Ground-state bootstrap of two coupled Kerr oscillators with two-photon driving

Bosonic modes a and b have, with no cut-off on the number of quanta,
  H = a†²a² + 2a†a − 0.25(a†² + a²) + b†²b² + 2b†b − 0.25(b†² + b²) − 2(a†b† + ab) + 0.5a†b†ab.
Bound its lowest eigenvalue E₀ on both sides.

Bounds, including derived ones, are rounded outwards (lower ones down, upper ones up). Widths and growth factors come from the printed numbers, and keep two significant digits.

Means are taken in a ground state, averaged over (a, b) → (−a, −b), (a, b) → (b, a) and complex conjugation, so they are real. The equations of motion are
  [a, H] = 2a†a² + 0.5b†ab − 0.5a† + 2a − 2b†
  [b, H] = 0.5a†ab + 2b†b² − 2a† − 0.5b† + 2b
Stationarity, ⟨[O, H]⟩ = 0, gives
  O = a²: 4⟨a†a³⟩ + ⟨b†a²b⟩ + 6⟨a²⟩ − ⟨a†a⟩ − 4⟨b†a⟩ − 0.5 = 0
  O = ab: 2.5⟨a†a²b⟩ + 2.5⟨b†ab²⟩ − 2⟨a†a⟩ + 4.5⟨ab⟩ − ⟨b†a⟩ − 2⟨b†b⟩ − 2 = 0
  O = b²: ⟨a†ab²⟩ + 4⟨b†b³⟩ − 4⟨b†a⟩ + 6⟨b²⟩ − ⟨b†b⟩ − 0.5 = 0
No operator lowers the ground energy, so ⟨O†[H, O]⟩ ≥ 0:
  O = a: −2⟨a†²a²⟩ − 0.5⟨a†b†ab⟩ + 0.5⟨a²⟩ − 2⟨a†a⟩ + 2⟨ab⟩ ≥ 0
  O = a†: 2⟨a†²a²⟩ + 0.5⟨a†b†ab⟩ − 0.5⟨a²⟩ + 6⟨a†a⟩ − 2⟨ab⟩ + 0.5⟨b†b⟩ + 2 ≥ 0
  O = a†a: ⟨a²⟩ + 2⟨ab⟩ ≥ 0
  O = a†b: 1.5⟨a†²b†a²b⟩ − 1.5⟨a†b†²ab²⟩ + 2⟨a†a²b⟩ − 0.5⟨b†a²b⟩ + 0.5⟨a†ab²⟩ + 3⟨a†b†ab⟩ − 2⟨b†ab²⟩ − 1.5⟨b†²b²⟩ + 4⟨ab⟩ + 0.5⟨b²⟩ ≥ 0

For a short certificate, H equals −1.34 + Σ v†Gv, where the positive pivots of G's Gaussian elimination show that it is a sum of squares:
  v = (ab, b†b, a†a, 1), G = [2.49, 0, 0, −1.564; 0, 1, −0.995, −0.0025; 0, −0.995, 1, −0.0025; −1.564, −0.0025, −0.0025, 1.016], pivots ≈ 2.5, 1.0, 0.010, 0.031
    v†Gv = a†²a² + 0.5a†b†ab + b†²b² + 0.995a†a − 1.564(a†b† + ab) + 0.995b†b + 1.016
  v = (b, a, b†, a†), G = [0.843, −0.159, −0.25, −0.218; −0.159, 0.843, −0.218, −0.25; −0.25, −0.218, 0.162, 0.159; −0.218, −0.25, 0.159, 0.162], pivots ≈ 0.84, 0.81, 0.0014, 0.0011
    v†Gv = −0.25(a†² + a²) + 1.005a†a − 0.436(a†b† + ab) − 0.25(b†² + b²) + 1.005b†b + 0.324
So E₀ ≥ −1.34.

By themselves, squares O†O with O above degree 2 add nothing, since their leading terms can't cancel. They count in the rows that impose both ⟨O†O⟩ ≥ 0 and ⟨O†[H, O]⟩ ≥ 0. The table has the least and greatest ⟨H⟩ that the constraints allow, for all O up to a degree, from exactly checked semidefinite duals. The width between them is relative to 0.910, the best upper bound's gain over the best coherent state, whose energy is about −0.1.

constraints | free moments | lower | upper | width | seconds
squares only | 15 | −1.057 | none | — | 0.04
both, degree 2 | 21 | −1.056 | −0.738 | 0.35 | 0.1
both, degree 3 | 44 | −1.009918 | −1.0085 | 0.0016 | 0.3
both, degree 4 | 78 | −1.009873257 | −1.009873253 | 4.4×10⁻⁹ | 2

A trial state with 30 oscillator states a mode gives E₀ ≤ −1.009873256. With constraints left out at degree 3, each bound's distance from the opposite end of the best interval, [−1.009873257, −1.009873256], grows by the factor in brackets:

restriction | lower | upper
O above degree 2 only annihilates | −1.022 (×270) | −0.783 (×170)
O above degree 2 has at most one creation operator | −1.01003 (×3.5) | −0.796 (×160)
no O above degree 2 mixes modes | −1.0168 (×150) | −0.802 (×150)
⟨O†[H, O]⟩ ≥ 0 only to degree 2, stationarity kept | −1.009918 (×1.0) | −0.798 (×150)
⟨O†O⟩ only to degree 2 | −1.0126 (×61) | −1.0014 (×6.2)

With ⟨H⟩ at most the trial state's energy, the constraints bound other means, beside uncertified values.

mean of | certified at degree 3 | an optimum with squares only
a†a | [0.23145, 0.23163] | 0.25
a†²a² | [0.05798, 0.05804] | 0.081
a†² + a² | [0.29027, 0.29065] | 0.38
a†b + b†a | [0.21620, 0.21661] | 0.28
a†b† + ab | [1.01946, 1.01976] | 1.09
a†b†ab | [0.26470, 0.26481] | 0.30

The best coherent state, rounded to a = 0.4 and b = 0.4, gives E₀ ≤ −0.096. On the Fock states |0, 0⟩, |0, 2⟩, |1, 1⟩, |2, 0⟩, |2, 2⟩,
  H = [0, −0.25√2, −2, −0.25√2, 0; −0.25√2, 6, 0, 0, −0.25√2; −2, 0, 4.5, 0, −4; −0.25√2, 0, 0, 6, −0.25√2; 0, −0.25√2, −4, −0.25√2, 14],
and the vector (1, 0.06, 0.46, 0.06, 0.13) gives E₀ ≤ −0.956. The ratio ⟨a†²a²⟩/⟨a†a⟩² is in [1.0806, 1.0835], so the quanta are bunched. The covariance of a†a and b†b is positive, in [0.21104, 0.21125].